Choosing operators to bound the splitting between two spin states: one Ge–Ge σ bond and one Ge–H σ bond of digermane with its Ge1–Ge2 bond stretched to 4.10 Å

Digermane (Ge₂H₆, SMILES [GeH3][GeH3], with its heavy atoms numbered from the left), with its Ge1–Ge2 bond stretched from 2.36 to 4.10 Å. Bond lengths in Å: Ge2–H8 1.50. We keep 4 electrons in 4 atom-centred combinations of RHF/def2-SVP orbitals, and freeze the other 66. They are 1 = sp(Ge2→H8), 2 = s(H8), 3 = sp(Ge1→Ge2), 4 = sp(Ge2→Ge1).

Let a_p and b_p remove an up and a down electron from orbital p, and E_pq = a_p†a_q + b_p†b_q. Then H = Σ h_pq E_pq + ½ Σ (pq|rs) (E_pq E_rs − δ_qr E_ps) is defined by these rounded integrals, with h_pq = h_qp and (pq|rs) = (qp|rs) = (rs|pq). Any others are set to zero. That can drop small repulsion integrals, apart from their mean field, which we add to h. With that and the rounding, this H is only a model of the active space. Energies are in millihartree.
h11 = −1145, h22 = −1289, h33 = −821, h44 = −1109, h12 = −319, h13 = −3, h14 = −109, h23 = −5, h24 = 17, h34 = −56
(11|11) = 449, (11|22) = 384, (11|33) = 149, (11|44) = 333, (22|22) = 776, (22|33) = 126, (22|44) = 250, (33|33) = 390, (33|44) = 192, (44|44) = 390
(12|12) = 14, (14|14) = 33, (24|24) = 5, (34|34) = 5
(11|12) = 24, (11|13) = 3, (11|14) = 22, (11|24) = −5, (11|34) = −5, (22|12) = 22, (22|13) = 5, (22|14) = 13, (22|23) = −7, (22|24) = −26, (22|34) = −4, (33|12) = −3, (33|13) = −2, (33|14) = 5, (33|24) = 4, (33|34) = 6, (44|12) = −4, (44|13) = −3, (44|14) = 20, (44|24) = 8, (44|34) = 6
(12|14) = 3, (12|24) = −3, (13|14) = −3, (14|24) = −3

Let E₁ be the lowest energy of this finite-basis H for 4 electrons with total spin 0 (sector 1), and E₂ that for 4 electrons with total spin 1 (sector 2), in the same orbitals. To bound E₂ − E₁ we need both energies from both sides. ⟨H⟩ is linear in the moments γ_pq = ⟨E_pq⟩ and Γ(pq|rs) = ⟨E_pq E_rs⟩ − δ_qr γ_ps, the spin-free one- and two-electron reduced density matrices (RDMs). As H is real, we can take the state to be real, with γ_pq = γ_qp and Γ(pq|rs) = Γ(rs|pq) = Γ(qp|sr). Minimizing ⟨H⟩ over all values of the moments that meet a chosen set of necessary conditions is a semidefinite program, and gives a lower bound (the variational 2-RDM method, or bootstrap).

Our operators are the excitations E_pq, the triplet excitations M_pq = √6 b_p†a_q, the singlet pairs S_pq = b_q a_p + b_p a_q, the triplet pairs T_pq = √6 a_q a_p, the hole pairs S† and T†, and c_p = √2 a_p and c†. The square roots only clear fractions. Averaging a state over all directions of its spin leaves γ and Γ unchanged, so we always do so, for trial states too. Then γ and Γ determine the averages of our operators' products. Normal ordering gives
⟨M_pq†M_rs⟩ = 3δ_pr γ_qs − Γ(qp|rs) − 2Γ(qs|rp)
⟨S_pq†S_rs⟩ = Γ(pr|qs) + Γ(ps|qr)

The N-representability conditions that we impose are:
- Sum rules, two for the number of electrons and one for the total spin: in sector 1, Σ γ_pp = 4, Σ_r Γ(pq|rr) = 3γ_pq and Σ_r Γ(pr|rq) = 0, and in sector 2, Σ γ_pp = 4, Σ_r Γ(pq|rr) = 3γ_pq and Σ Γ(pq|qp) = −4.
- Box bounds: 0 ≤ γ_pp ≤ 2, 0 ≤ Γ(pp|qq) ≤ 4, and any other γ is within ±1 and Γ within ±2.
- ⟨A†A⟩ ≥ 0 for each single operator A above.
- The square O†O has ⟨O†O⟩ ≥ 0 for every real combination O of the operators in a chosen basis, so that their moment matrix ⟨A†B⟩ is positive semidefinite. It has a block for each type of operator, and the constant 1 counts as type E. Complete blocks give the P (S, T), Q (S†, T†) and G (E, M) conditions.

This H is small enough to diagonalize, so we do that first. To make a trial state for each sector, we take the main kets of its exact lowest state, and optimize and round their amplitudes. Each trial state, which we don't normalize, gives an upper bound. In its kets, pq creates the singlet pair a_p†b_q† + a_q†b_p†, pp creates a_p†b_p†, and a lone p creates a_p†.
ψ₁ = 100|12 34⟩ + 92|22 34⟩ + 74|11 34⟩ + 46|12 33⟩ + 45|12 44⟩ + 43|22 44⟩ + 40|22 33⟩ + 36|11 33⟩ + 32|11 44⟩ − 16|23 44⟩ − 12|11 23⟩ + 9|13 22⟩ − 8|13 44⟩ + 6|24 33⟩ − 3|11 24⟩ + 3|14 33⟩ + 2|14 22⟩
Its energy is U₁ ≈ −3491.829, and its correlation energy, counted from the determinant of its most occupied natural orbitals, is 48. The orbitals hold 0.91, 1.09, 1.00 and 1.00 electrons.

ψ₂ = 100|12 3 4⟩ + 92|22 3 4⟩ + 74|11 3 4⟩ + 20|44 2 3⟩ + 13|11 2 3⟩ − 11|22 1 3⟩ + 11|44 1 3⟩ − 5|33 2 4⟩ + 3|11 2 4⟩ − 3|22 1 4⟩ − 3|33 1 4⟩
Its energy is U₂ ≈ −3452.204, and its correlation energy, counted from the determinant of its most occupied natural orbitals, is 11.1. The orbitals hold 0.91, 1.09, 1.00 and 1.01 electrons, each rounded separately. We also solve each sector with complete blocks beforehand, and use those bounds and the exact energies to decide when to stop.

Each sector's gap is its U minus its lower bound, a gain is a rise of that bound, and the window on E₂ − E₁ is the sum of the two gaps. We use one basis for both sectors. We start with these operators in the basis:
Complete blocks: E, S†, T
The bounds are then −3495.30 and −3458.96.

At each step we look for single operators or groups of up to three that would rule out either sector's minimizer, and shortlist them by cheap estimates that use the trial states. We try each candidate by solving both sectors again, and keep the one that narrows the window most per operator. Those that we show or work through are picked afterwards: the winner, the best for each sector alone, and a sample that favours the better ones. We give each with the lowest eigenvalue that its block would have at each sector's minimizer. It can gain only where that is negative. Choices are made before rounding, and ties or very near ties are broken arbitrarily. Gains, losses and computed bounds follow from the rounded gaps, so a very small gain or loss shows as zero. Moments, matrix entries, weights and other diagnostics are each rounded from unrounded values, so they can disagree in the last digits, or show as zero when small. Numbers are computed in floating point unless they are called proved. Proved bounds are rounded outwards, and their differences come from the printed numbers. By the minimizer we mean the optimal moments, taken near their analytic centre if they aren't unique.

The dual solution is a certificate: it writes ⟨H⟩ as the bound plus nonnegative terms, such as weighted squares. A term's slack is its value in ψ, so the slacks add up to the gap and show where the bound, or ψ, falls short. In a tight certificate, an operator's square can therefore have a large weight only if the operator nearly annihilates ψ. A certificate's split into squares isn't unique, so squares that we quote in different places can come from different splits.

Step 1. The gaps are 3.47 and 6.76. We try 13 candidates, and show 6.
Sector 1. Slack in each block or other part of the certificate, leaving out any that rounds to zero: E 1.83, S† 1.46, T 0.18.
Sector 1. Terms with most slack, taking at most one from each block: the square of E41 + E22 − 0.85 E42 − 1.54 + … with weight 29 has 1.3; the square of S24† + 0.86 S14† − 0.55 S12† − 0.5 S22† + … with weight 20 has 0.8.
Sector 1. The off-diagonal moments that lower the minimizer's energy most, relative to ψ₁, are Γ(14|14) = −0.04 (0.01 in ψ₁; coefficient 33 in ⟨H⟩, counting every term with this moment), Γ(14|41) = −0.474 (−0.447 in ψ₁; coefficient 33 in ⟨H⟩), Γ(12|12) = 0.375 (0.395 in ψ₁; coefficient 14 in ⟨H⟩) and Γ(14|24) = 0.05 (0.00 in ψ₁; coefficient −6 in ⟨H⟩).
The minimizer in sector 2 has Γ(11|22) = 0.639 (0.59 in ψ₂), Γ(12|12) = 0.350 (0.39 in ψ₂; coefficient 14 in ⟨H⟩), Γ(12|21) = 0.612 (0.57 in ψ₂; coefficient 14 in ⟨H⟩), γ11 = 0.921, γ12 = 0.962, γ22 = 1.09, Γ(11|11) = 0.308 and Γ(11|12) = 0.438. For O = M11 + M21 − 0.4 M12,
⟨O†O⟩ = [3γ11 − 3Γ(11|11)] + [3γ11 − 2Γ(11|22) − Γ(12|21)] + 0.16[3γ22 − 2Γ(11|22) − Γ(12|21)] − 6Γ(11|12) − 0.8[3γ12 − 3Γ(11|12)] + 2.4Γ(12|12) = 1.839 + 0.873 + 0.221 − 2.628 − 1.258 + 0.840 = −0.113, against 0.034 in ψ₂.
add | eigenvalue in sector 1 | in sector 2 | gain in sector 1 | in sector 2
M11, M12, M21 | −0.020 | −0.054 | 0.77 | 2.91
S11, S12 | −0.0052 | 0.0020 | 0.08 | 0.00
S11, S12, S44 | −0.037 | −0.081 | 0.57 | 0.45
S12, S22, S44 | −0.043 | −0.11 | 1.32 | 1.40
T12†, T14† | 0.0026 | −0.038 | 0.00 | 1.15
T12†, T23†, T24† | 0.0012 | −0.047 | 0.00 | 1.82
We keep M11, M12 and M21. The operator M11 − 0.9 M12 takes an electron from the antibonding combination of sp(Ge2→H8) and s(H8), φ1 − 0.9φ2 (where φ_p is orbital p), which holds only 0.03 electrons. So its square averages to only 0.076 in ψ₂, against 1.7 for M11 alone. The new certificate in sector 2 has M11 in the square of M11 + 0.75 M21 − 0.5 M12, with weight 60, and its cross terms with M11 supply −180 of the coefficient −638 of γ12 in ⟨H⟩.

Step 2. The gaps are 2.703 and 3.85. We try 19 candidates, and show 8.
The minimizer in sector 2 has Γ(14|24) = 0.07 (0.00 in ψ₂; coefficient −6 in ⟨H⟩), Γ(24|24) = −0.06 (−0.01 in ψ₂; coefficient 5 in ⟨H⟩), Γ(11|22) = 0.60, Γ(12|21) = 0.57, Γ(12|22) = 0.53, Γ(22|22) = 0.49 and Γ(44|44) = 0.04. For O = S44 + 0.9 S22 − 0.8 S12,
⟨O†O⟩ = 2Γ(44|44) + 1.62Γ(22|22) + 0.64[Γ(11|22) + Γ(12|21)] + 3.6Γ(24|24) − 3.2Γ(14|24) − 2.88Γ(12|22) = 0.08 + 0.79 + 0.75 − 0.22 − 0.22 − 1.53 = −0.35, against 0.034 in ψ₂.
add | eigenvalue 1 | eigenvalue 2 | gain 1 | gain 2
M24 | −0.00028 | −0.0018 | 0.014 | 0.11
M32 | −0.00080 | −0.00078 | 0.038 | 0.05
M33 | −0.0014 | −0.000062 | 0.075 | 0.01
M41 | −0.0014 | −0.0055 | 0.064 | 0.28
M42 | −0.0024 | −0.0067 | 0.125 | 0.42
M43, M44 | −0.056 | −0.000041 | 0.192 | 0.00
S12, S22, S44 | −0.035 | −0.14 | 0.774 | 1.79
S14, S44 | 0.26 | −0.013 | 0.000 | 0.18
We keep S12, S22 and S44. The operator S12 − 0.9 S22 takes an electron from the antibonding combination of sp(Ge2→H8) and s(H8), φ1 − 0.9φ2, which holds only 0.03 electrons. So its square averages to only 0.039 in ψ₂, against 1.2 for S12 alone. The new certificate in sector 2 has S12 in the square of S22 − 0.91 S12 + 0.33 S44, with weight 21.

Step 3. The gaps are 1.929 and 2.056. We try 28 candidates, and show 10.
Sector 2. Slack by part: E 1.03, M 0.50, S 0.03, S† 0.42, T 0.08.
Sector 2. Terms with most slack: the square of E11 − 0.86 E41 + 0.84 E42 − 0.97 + … with weight 14 has 0.5; the square of M11 + 0.72 M21 − 0.52 M12 with weight 53 has 0.5.
The minimizer in sector 1 has Γ(24|24) = −0.016 (−0.003 in ψ₁; coefficient 5 in ⟨H⟩) and Γ(14|24) = 0.009 (0.001 in ψ₁; coefficient −6 in ⟨H⟩). For A = S22, B = S12, C = S44 and D = S34,
⟨A†A⟩ = 2Γ(22|22) = 0.983
⟨A†B⟩ = 2Γ(12|22) = 1.072, ⟨B†B⟩ = Γ(11|22) + Γ(12|21) = 1.177
⟨A†C⟩ = 2Γ(24|24) = −0.031, ⟨B†C⟩ = 2Γ(14|24) = 0.019, ⟨C†C⟩ = 2Γ(44|44) = 0.373
⟨A†D⟩ = 2Γ(23|24) = 0.014, ⟨B†D⟩ = Γ(13|24) + Γ(14|23) = 0.021, ⟨C†D⟩ = 2Γ(34|44) = 0.752, ⟨D†D⟩ = Γ(33|44) + Γ(34|43) = 1.64
So O = A − 0.9B + 0.9C − 0.4D has ⟨O†O⟩ = −0.053, against 0.011 in ψ₁.
add | eigenvalue 1 | eigenvalue 2 | gain 1 | gain 2
M13 | −0.000013 | −0.0014 | 0.001 | 0.067
M14, M22, M34 | −0.037 | −0.010 | 0.501 | 0.500
M22 | −0.0011 | −0.0050 | 0.034 | 0.287
M22, M34 | −0.035 | −0.0090 | 0.351 | 0.392
M31 | −0.00079 | −0.0011 | 0.025 | 0.067
M34 | −0.025 | −0.0030 | 0.271 | 0.121
M34, M43, M44 | −0.078 | −0.0036 | 0.305 | 0.158
S11 | −0.0023 | −0.0015 | 0.088 | 0.055
S24 | −0.00030 | −0.0010 | 0.016 | 0.014
S34 | −0.019 | −0.018 | 0.224 | 0.046
We keep M34, which moves an electron from sp(Ge2→Ge1) to sp(Ge1→Ge2) and flips its spin. The new certificate in sector 1 has M34 in the square of M11 + 0.77 M21 − 0.47 M12 + 0.06 M34, with weight 27, and its cross terms with M34 supply −3.2 of the coefficient −10 of Γ(11|34) in ⟨H⟩.

Step 4. The gaps are 1.658 and 1.935. We try 26 candidates, and show 9.
Sector 1. Slack by part: E 0.96, M 0.18, S 0.29, S† 0.15, T 0.08.
Sector 1. Terms with most slack: the square of E41 + 0.84 E14 − 0.81 E42 − 0.97 + … with weight 16 has 0.63; the square of S22 − 0.92 S12 + 0.14 S44 with weight 37 has 0.29; the square of M11 + 0.77 M21 − 0.47 M12 + 0.06 M34 with weight 27 has 0.18.
The minimizer in sector 2 has Γ(12|12) = 0.384 (0.391 in ψ₂; coefficient 14 in ⟨H⟩) and Γ(11|22) = 0.599 (0.592 in ψ₂). For A = M21, B = M11, C = M12 and D = M22,
⟨A†A⟩ = 3γ11 − 2Γ(11|22) − Γ(12|21) = 0.9587
⟨A†B⟩ = −3Γ(11|12) = −1.2896, ⟨B†B⟩ = 3γ11 − 3Γ(11|11) = 1.7620
⟨A†C⟩ = −3Γ(12|12) = −1.1523, ⟨B†C⟩ = 3γ12 − 3Γ(11|12) = 1.6001, ⟨C†C⟩ = 3γ22 − 2Γ(11|22) − Γ(12|21) = 1.480
⟨A†D⟩ = 3γ12 − 3Γ(12|22) = 1.2962, ⟨B†D⟩ = −Γ(11|22) − 2Γ(12|21) = −1.7423, ⟨C†D⟩ = −3Γ(12|22) = −1.594, ⟨D†D⟩ = 3γ22 − 3Γ(22|22) = 1.792
So O = A + 0.9B − 0.7C − 0.44D has ⟨O†O⟩ = −0.0088, against 0.0065 in ψ₂.
add | eigenvalue 1 | eigenvalue 2 | gain 1 | gain 2
M13, M33, M43 | −0.015 | −0.0019 | 0.111 | 0.100
M22 | −0.0025 | −0.0048 | 0.080 | 0.271
M32 | −0.0013 | −0.00040 | 0.043 | 0.024
M41 | −0.0025 | −0.0037 | 0.075 | 0.164
M42 | −0.0022 | −0.0041 | 0.075 | 0.219
M44 | −0.0051 | −0.00064 | 0.009 | 0.032
S11 | −0.0035 | −0.00095 | 0.118 | 0.032
S11, S24, S33 | −0.046 | −0.011 | 0.187 | 0.085
S34 | −0.021 | −0.024 | 0.263 | 0.073
We keep M22, which flips the spin in s(H8). The operator M22 − 1.1 M21 takes an electron from the antibonding combination of s(H8) and sp(Ge2→H8), φ2 − 1.1φ1, which holds only 0.03 electrons. So its square averages to only 0.10 in ψ₂, against 1.8 for M22 alone. The new certificate in sector 2 has M22 in the square of M11 + 0.91 M21 − 0.66 M12 − 0.27 M22 + …, with weight 41, and its cross terms with M22 supply 17 of the coefficient 44 of Γ(12|22) in ⟨H⟩.

Step 5. The gaps are 1.578 and 1.664. We try 25 candidates, and show 5.
add | eigenvalue 1 | eigenvalue 2 | gain 1 | gain 2
M14, M32, M41 | −0.0050 | −0.0055 | 0.183 | 0.338
M43 | −0.0063 | −0.00040 | 0.008 | 0.013
S11 | −0.0019 | −0.00010 | 0.070 | 0.003
S23 | −0.00010 | −0.0013 | 0.004 | 0.047
S34 | −0.022 | −0.029 | 0.303 | 0.083
We keep S34, which takes a singlet pair from sp(Ge1→Ge2) and sp(Ge2→Ge1). To see why S44 and S34 go together, note that S44|12 44⟩ = S34|12 34⟩. These kets have amplitudes 45 and 100 in ψ₁, so they cancel in S44 − 0.45 S34. Its square averages to 0.028 in ψ₁, against 0.36 for S44 alone. The new certificate in sector 1 has S34 in the square of S22 − 0.91 S12 + 0.38 S44 − 0.14 S34, with weight 18.

Step 6. The gaps are 1.275 and 1.581. We try 23 candidates, and show 6.
Sector 1. Off the diagonal, the energy is lowered most by Γ(14|41) = −0.48 (−0.45 in ψ₁; coefficient 33 in ⟨H⟩), Γ(14|14) = −0.009 (0.009 in ψ₁; coefficient 33 in ⟨H⟩), γ34 = 0.7497 (0.7468 in ψ₁; coefficient −112 in ⟨H⟩) and Γ(22|24) = 0.022 (0.017 in ψ₁; coefficient −52 in ⟨H⟩).
The minimizer in sector 1 has Γ(12|14) = 0.072 (0.063 in ψ₁; coefficient 6 in ⟨H⟩). For A = M21, B = M22 and C = M14,
⟨A†A⟩ = 3γ11 − 2Γ(11|22) − Γ(12|21) = 0.9693
⟨A†B⟩ = 3γ12 − 3Γ(12|22) = 1.3030, ⟨B†B⟩ = 3γ22 − 3Γ(22|22) = 1.782
⟨A†C⟩ = −3Γ(12|14) = −0.216, ⟨B†C⟩ = −2Γ(12|24) − Γ(14|22) = −0.031, ⟨C†C⟩ = 3γ44 − 2Γ(11|44) − Γ(14|41) = 1.70
So O = A − 0.73B + 0.1C has ⟨O†O⟩ = −0.0051, against 0.0029 in ψ₁.
add | eigenvalue 1 | eigenvalue 2 | gain 1 | gain 2
M14 | −0.0048 | −0.0029 | 0.143 | 0.098
M14, M31, M41 | −0.0050 | −0.0051 | 0.209 | 0.323
M43 | −0.00044 | −0.00015 | 0.000 | 0.004
M44 | −0.010 | −0.0013 | 0.026 | 0.060
S13, S14, S23 | −0.028 | −0.0067 | 0.095 | 0.058
S24 | −0.0014 | −0.0021 | 0.017 | 0.029
We keep M14, which moves an electron from sp(Ge2→Ge1) to sp(Ge2→H8) and flips its spin. The new certificate in sector 1 has M14 in the square of M21 − 0.58 M22 + 0.23 M11 + 0.08 M14 + …, with weight 43, and its cross terms with M14 supply 4.2 of the coefficient 26 of Γ(14|22) in ⟨H⟩.

Step 7. The gaps are 1.132 and 1.483. We try 20 candidates, and show 8.
Sector 2. Slack by part: E 0.83, M 0.28, S 0.02, S† 0.30, T 0.05.
Sector 2. Terms with most slack: the square of E11 − 0.94 E41 + 0.89 E42 − 1.26 + … with weight 15 has 0.37; the square of M21 + 0.76 M11 − 0.46 M12 − 0.39 M22 + … with weight 54 has 0.21.
The minimizer in sector 2 has Γ(11|22) = 0.599 (0.592 in ψ₂) and Γ(12|21) = 0.575 (0.566 in ψ₂; coefficient 14 in ⟨H⟩). For A = M12, B = M22, C = M41 and D = M31,
⟨A†A⟩ = 3γ22 − 2Γ(11|22) − Γ(12|21) = 1.4778
⟨A†B⟩ = −3Γ(12|22) = −1.5931, ⟨B†B⟩ = 3γ22 − 3Γ(22|22) = 1.7989
⟨A†C⟩ = −3Γ(12|14) = −0.2489, ⟨B†C⟩ = −2Γ(12|24) − Γ(14|22) = −0.068, ⟨C†C⟩ = 3γ11 − 2Γ(11|44) − Γ(14|41) = 1.420
⟨A†D⟩ = −3Γ(12|13) = −0.018, ⟨B†D⟩ = −2Γ(12|23) − Γ(13|22) = −0.064, ⟨C†D⟩ = −2Γ(11|34) − Γ(13|41) = −0.04, ⟨D†D⟩ = 3γ11 − 2Γ(11|33) − Γ(13|31) = 1.38
So O = A + 0.9B + 0.2C + 0.06D has ⟨O†O⟩ = −0.0050, against 0.0044 in ψ₂.
add | eigenvalue 1 | eigenvalue 2 | gain 1 | gain 2
M23, M44 | −0.013 | −0.0029 | 0.032 | 0.064
M31, M41 | −0.0011 | −0.0045 | 0.066 | 0.225
M32, M42, M44 | −0.019 | −0.0033 | 0.067 | 0.132
M41 | −0.0011 | −0.0019 | 0.044 | 0.058
M43 | −0.012 | −0.00026 | 0.026 | 0.007
S11 | −0.0016 | −0.00080 | 0.048 | 0.021
S14 | −0.00049 | −0.00077 | 0.010 | 0.012
S33 | −0.036 | −0.0083 | 0.030 | 0.009
We keep M31 and M41. The new certificate in sector 2 has M41 in the square of M22 − 0.61 M21 + 0.53 M12 + 0.14 M41 + …, with weight 61.

Step 8. The gaps are 1.066 and 1.258. We try 20 candidates, and show 9.
Sector 1. Slack by part: E 0.64, M 0.19, S 0.06, S† 0.14, T 0.04.
The minimizer in sector 1 has Γ(13|23) = −0.014 (0.000 in ψ₁; coefficient 0 in ⟨H⟩) and Γ(13|24) = 0.029 (0.005 in ψ₁; coefficient 0 in ⟨H⟩). For A = S33, B = S12, C = S22 and D = S34,
⟨A†A⟩ = 2Γ(33|33) = 0.343
⟨A†B⟩ = 2Γ(13|23) = −0.027, ⟨B†B⟩ = Γ(11|22) + Γ(12|21) = 1.17
⟨A†C⟩ = 2Γ(23|23) = 0.009, ⟨B†C⟩ = 2Γ(12|22) = 1.071, ⟨C†C⟩ = 2Γ(22|22) = 0.98
⟨A†D⟩ = 2Γ(33|34) = 0.755, ⟨B†D⟩ = Γ(13|24) + Γ(14|23) = 0.047, ⟨C†D⟩ = 2Γ(23|24) = −0.012, ⟨D†D⟩ = Γ(33|44) + Γ(34|43) = 1.64
So O = A + 0.7B − 0.7C − 0.5D has ⟨O†O⟩ = −0.090, against 0.0079 in ψ₁.
add | eigenvalue 1 | eigenvalue 2 | gain 1 | gain 2
M23 | −0.000079 | −0.0017 | 0.003 | 0.046
M23, M24 | −0.00058 | −0.0028 | 0.012 | 0.058
M23, M42, M44 | −0.044 | −0.0041 | 0.114 | 0.084
M32 | −0.0055 | −0.00015 | 0.079 | 0.003
M42 | −0.0029 | −0.00033 | 0.009 | 0.003
M43 | −0.013 | −0.00020 | 0.042 | 0.006
S11 | −0.0023 | −0.00021 | 0.061 | 0.004
S14 | −0.00082 | −0.000011 | 0.017 | 0.000
S33 | −0.041 | −0.013 | 0.047 | 0.037
We keep S33, which takes a singlet pair from sp(Ge1→Ge2). Note that S33|12 33⟩ = S34|12 34⟩. These kets have amplitudes 46 and 100 in ψ₁, so they cancel in S33 − 0.46 S34. Its square averages to 0.0013 in ψ₁, against 0.35 for S33 alone. The new certificate in sector 1 has S33 in the square of S33 − 0.53 S34 + 0.16 S44 + …, with weight 8.7.

Step 9. The gaps are 1.019 and 1.221. We try 20 candidates, and show 8.
The minimizer in sector 2 has Γ(14|41) = −0.482 (−0.449 in ψ₂; coefficient 33 in ⟨H⟩). For A = S14 and B = S24,
⟨A†A⟩ = Γ(11|44) + Γ(14|41) = 0.4160
⟨A†B⟩ = Γ(12|44) + Γ(14|42) = 0.4829, ⟨B†B⟩ = Γ(22|44) + Γ(24|42) = 0.5572
So O = A − 0.86B has ⟨O†O⟩ = −0.0025, against 0.018 in ψ₂.
add | eigenvalue 1 | eigenvalue 2 | gain 1 | gain 2
M13 | −0.000058 | −0.0017 | 0.002 | 0.069
M13, M24, M42 | −0.013 | −0.0035 | 0.072 | 0.081
M33 | −0.0021 | −0.00021 | 0.005 | 0.008
M42, M44 | −0.042 | −0.0025 | 0.089 | 0.025
M43 | −0.0029 | −0.00016 | 0.001 | 0.006
S11 | −0.012 | −0.0010 | 0.109 | 0.026
S11, S24 | −0.018 | −0.0019 | 0.127 | 0.052
S14, S24 | −0.0045 | −0.0049 | 0.009 | 0.036
We keep S11, which takes a singlet pair from sp(Ge2→H8). The operator S11 − 0.9 S12 takes an electron from the antibonding combination of sp(Ge2→H8) and s(H8), φ1 − 0.9φ2, which holds only 0.02 electrons. So its square averages to only 0.039 in ψ₁, against 0.65 for S11 alone. The new certificate in sector 1 has S11 in the square of S33 − 0.54 S12 − 0.51 S34 + 0.34 S22 + 0.33 S11 + …, with weight 12, and its cross terms with S11 supply 5.6 of the coefficient 14 of Γ(12|12) in ⟨H⟩.

With 14 operators added, the gaps are 0.910 and 1.195. We stop here, because little is left to gain in this way. Complete blocks would leave 0.566 and 0.934. This is what each of the earlier choices is now worth:
operators | loss in sector 1 if removed | in sector 2
M11, M12, M21 | 0.847 | 2.36
S12, S22, S44 | 1.316 | 1.773
M34 | 0.418 | 0.177
M22 | 0.153 | 0.408
S34 | 0.389 | 0.127
M14 | 0.148 | 0.201
M31, M41 | 0.115 | 0.248
S33 | 0.095 | 0.059

The sum-of-squares certificate for the conditions that we chose, rounded to rational numbers and verified in exact arithmetic, proves E₁ ≥ −3492.740. These are some of its main squares:
weight | operator | slack
447 | E22 + 0.45 E11 − 0.27 E21 − 1.65 + … | 0.04
152 | E11 + 0.54 E44 + 0.44 E21 − 1.51 + … | 0.05
58 | M22 − 0.64 M21 + 0.31 M11 + 0.25 M12 + … | 0.12
26 | M11 + 0.76 M21 − 0.48 M12 + 0.06 M34 + … | 0.11
The sum E11 + E22 counts the electrons in sp(Ge2→H8) and s(H8) together, and that number fluctuates much less than its parts: its variance is 0.014 in ψ₁, against 0.40 for E22 alone.

The sum-of-squares certificate for the conditions that we chose, rounded to rational numbers and verified in exact arithmetic, proves E₂ ≥ −3453.400. These are some of its main squares:
weight | operator | slack
396 | E22 + 0.32 E11 − 0.31 E21 − 1.42 + … | 0.05
78 | E11 + 0.66 E44 + 0.45 E21 − 1.62 + … | 0.12
66 | M22 − 0.61 M21 + 0.54 M12 + 0.14 M41 + … | 0.24
51 | S22† + 0.72 S12† − 0.2 S44† − 0.09 S14† + … | 0.02

With the trial states, we have proved −3492.740 ≤ E₁ ≤ −3491.829 and −3453.400 ≤ E₂ ≤ −3452.204, and so 38.429 ≤ E₂ − E₁ ≤ 40.536. In particular, sector 1 is the lower. This holds for this rounded H, and is not a bound for the real molecule. Our earlier diagonalization gave E₂ − E₁ ≈ 39.672.